Temple and Schur bounds for Cr₃Mn as a cubane

Site 1 is Mn²⁺ (s = 5/2); sites 2, 3, 4 are Cr³⁺ (s = 3/2). H = Σ J Sᵢ·Sⱼ over 6 bonds (model values, cm⁻¹):
J = 20 on 2–4
J = 16 on 3–4
J = 15 on 2–3
J = 4 on 1–2, 1–3, 1–4
Bound E(S), the lowest energy of total spin S, and find the ground state's spin.

Bounds are rounded outwards (lower ones down, upper ones up), and the terms of Schur's sum are rounded up. Errors and differences come from the printed numbers.

With S(…) summing spins, H is H₀ = 20 S₂·S₄ + 15 S(2,4)·S₃ + 4 S₁·S(2,3,4) plus V = S₃·S₄. If S(2,4) and S(2,3,4) have spins a and b, H₀ has Kambe's levels ε = 2.5 a(a+1) + 5.5 b(b+1) + 2 S(S+1) − 120.625. Also S₃·S₄ ≥ −(3/2)×(3/2 + 1) = −3.75.

By Weyl, a sector's nth level is at least its nth ε − 3.75; ρ is this bound for n = 2. Its first Kambe state has ⟨H⟩ = η ≥ E, where each bond of V adds J × projection factors × the dot product of the groups it joins. V's squared elements w to other states follow from 6j symbols, and only nonzero ones are listed. Temple gives E ≥ η − Σw/(ρ − η) if η < ρ. The Schur complement gives E ≥ L if L < ρ and Σ w/(ε − 3.75 − L) ≤ η − L.

S = 2, 12 multiplets: (a, b) = (1, 1/2) at ε = −99.5, (2, 1/2) at −89.5, (0, 3/2) at −88, (1, 3/2) at −83, …
  η = −99.5 + 1×(1/2)×(−5/2) = −100.75, and ρ = −93.25.
  To (2, 1/2) at −89.5: w = 3/4 = 0.75
  Temple: E ≥ −100.75 − 0.75/7.5 ≥ −100.8500.
  Schur: L = −100.8488 works, as 0.75/7.5988 ≤ 0.0987 ≤ 0.0988.

S = 1, 9 multiplets: (a, b) = (0, 3/2) at ε = −96, (1, 3/2) at −91, (2, 3/2) at −81, (3, 3/2) at −66, …
  η = −96 + 0 = −96, and ρ = −94.75.
  To (1, 3/2) at −91: w = 75/16 = 4.6875
  Temple: E ≥ −96 − 4.6875/1.25 ≥ −99.7500.
  Schur: L = −97.6285 works, as 4.6875/2.8785 ≤ 1.62846 ≤ 1.6285.

Diagonalization certifies −100.832576 ≤ E(2) ≤ −100.832575. Errors from that upper end, relative to η − E ≈ −100.75 + 100.832575 = 0.082575, with Schur and Ritz keeping the lowest Kambe states exactly:
  Weyl: ≥ −103.25 (2928%)
  Temple: ≥ −100.8500 (21%)
  1 state: ≥ −100.8488 (20%), ≤ −100.75 (100%)
  2 states: ≥ −100.832576 (<0.01%), ≤ −100.832575 (<0.01%)
Second-order perturbation theory, −100.75 − 0.75/10 ≈ −100.8250, is too high by 9.2% of η − E.

For other spins Weyl gives E(3) ≥ −91.25 from (1, 1/2), E(0) ≥ −71.25 from (1, 5/2), E(4) ≥ −63.75 from (0, 3/2), and no less for the rest. So S = 2 is lowest, by between −97.6285 + 100.832575 = 3.204075 and −96 + 100.832576 = 4.832576 cm⁻¹.